Casimir bounds for a Heisenberg magnet on an infinite decorated chain of three sites per cell

Site i has spin sᵢ and spin vector Sᵢ (ħ = 1). H is the sum of h over all shifts of the site numbers by multiples of 3. Enclose the ground-state energy per cell, e₀, for
  (a) h = 4S₁·S₂ + 3S₁·S₃ + 3S₂·S₆ + 3S₃·S₄ + 4S₃·S₆, with all spins 1/2
  (b) h = 3S₁·S₂ + 2S₁·S₃ + S₂·S₆ + S₃·S₄ + S₃·S₆, with all spins 1/2

(a) Giving each term its own lowest eigenvalue, e₀ ≥ −51/4. Larger blocks can do better, and the addition of angular momenta solves some of them. Translates of a term count as the same term.

If the spins of two groups of sites add up to p ≥ q, the scalar product of their spin vectors is at least −q(p + 1). Allowing stars (a site with some of its neighbours), write h as the sum of the left sides in
  2S₁·S₂ ≥ −2·(1/2)·(3/2) = −3/2
  S₄·(S₃ + S₅ + S₆) ≥ −(1/2)·(5/2) = −5/4
  S₂·(S₁ + S₆) ≥ −(1/2)·2 = −1
  2S₆·(S₂ + S₃ + S₄ + S₇ + S₉) ≥ −2·(1/2)·(7/2) = −7/2
The shared terms add up: 2 + 1 + 1 = 4 for S₁·S₂; 1 + 2 = 3 for S₃·S₄, S₁·S₃, S₂·S₆; 2·2 = 4 for S₃·S₆. So e₀ ≥ −29/4 = −7.25.

Over all pairs of a group with total spin S, Σ Sᵢ·Sⱼ = [S(S+1) − Σ sᵢ(sᵢ+1)]/2. Allowing fully connected groups, write h as the sum of the left sides in
  (3/2)S₁·S₂ ≥ −(3/2)·(1/2)·(3/2) = −9/8
  (5/2)S₂·(S₁ + S₆) ≥ −(5/2)·(1/2)·2 = −5/2
  (1/2)S₆·(S₂ + S₃ + S₉) ≥ −(1/2)·(1/2)·(5/2) = −5/8
  3[S₃·S₄ + S₃·S₆ + S₄·S₆] ≥ 3(3/4 − 3·(3/4))/2 = −9/4
Here 3/2 + 5/2 = 4 for S₁·S₂; 5/2 + 1/2 = 3 for S₂·S₆; (1/2)·2 + 3 = 4 for S₃·S₆. So e₀ ≥ −13/2 = −6.5. Allowing bipartite blocks (two groups with every bond between them) gains nothing.

For an upper bound, take the state, repeated every six sites, with
  S₂ + S₃ (spin 1) and S₁ + S₆ (spin 1) coupled to spin 0, with scalar product −2
  the singlet S₄·S₅ = −3/4
In a group of sites at its largest spin p, Sᵢ acts as sᵢ/p times the group's spin, and an inner bond gives sᵢsⱼ. A bond between separate factors of the state gives ⟨Sᵢᶻ⟩⟨Sⱼᶻ⟩. Two cells give e₀ ≤ [4·(−1/2) + 3·(−1/2) + 3·(−1/2) + 4·(−1/2) + 4·(−3/4)]/2 = −5.

Hence −6.5 ≤ e₀ ≤ −5, a gap of 30% of the trial energy's depth below the spectrum's mean (at 0). A ring of 12 sites gives −5.495 (uncertified).

(b) Term by term, e₀ ≥ −6.

Allowing stars, write h as the sum of the left sides in
  S₁·S₂ ≥ −(1/2)·(3/2) = −3/4
  S₁·(S₂ + S₃) ≥ −1
  (1/2)S₄·(S₃ + S₅ + S₆) ≥ −5/8
  (1/2)S₂·(S₁ + S₆) ≥ −(1/2)·(1/2)·2 = −1/2
  (1/2)S₆·(S₂ + S₃ + S₄ + S₇ + S₉) ≥ −(1/2)·(1/2)·(7/2) = −7/8
Here 1 + 1 + 1/2 + 1/2 = 3 for S₁·S₂; 1 + 1/2 + 1/2 = 2 for S₁·S₃; 1/2 + 1/2 = 1 for S₃·S₄, S₂·S₆; (1/2)·2 = 1 for S₃·S₆. So e₀ ≥ −15/4 = −3.75.

Allowing fully connected groups, write h as the sum of the left sides in
  S₁·S₂ ≥ −3/4
  S₁·(S₂ + S₃) ≥ −1
  S₂·(S₁ + S₆) ≥ −1
  S₃·S₄ + S₃·S₆ + S₄·S₆ ≥ (3/4 − 3·(3/4))/2 = −3/4
Here 1 + 1 + 1 = 3 for S₁·S₂; 1 + 1 = 2 for S₁·S₃. So e₀ ≥ −7/2 = −3.5. Allowing bipartite blocks gains nothing.

For an upper bound, take the state, repeated every six sites, with
  S₅ + S₆ (spin 1) and S₄ + S₉ (spin 1) coupled to spin 0, with scalar product −2
  the singlet S₁·S₂ = −3/4
Two cells give e₀ ≤ [3·(−3/4) + 3·(−1/2) + 2·(−1/2) − 1/2 − 1/2]/2 = −23/8 = −2.875.

Hence −3.5 ≤ e₀ ≤ −2.875, a gap of 22% of the trial energy's depth below the spectrum's mean (at 0). A ring of 12 sites gives −3.061.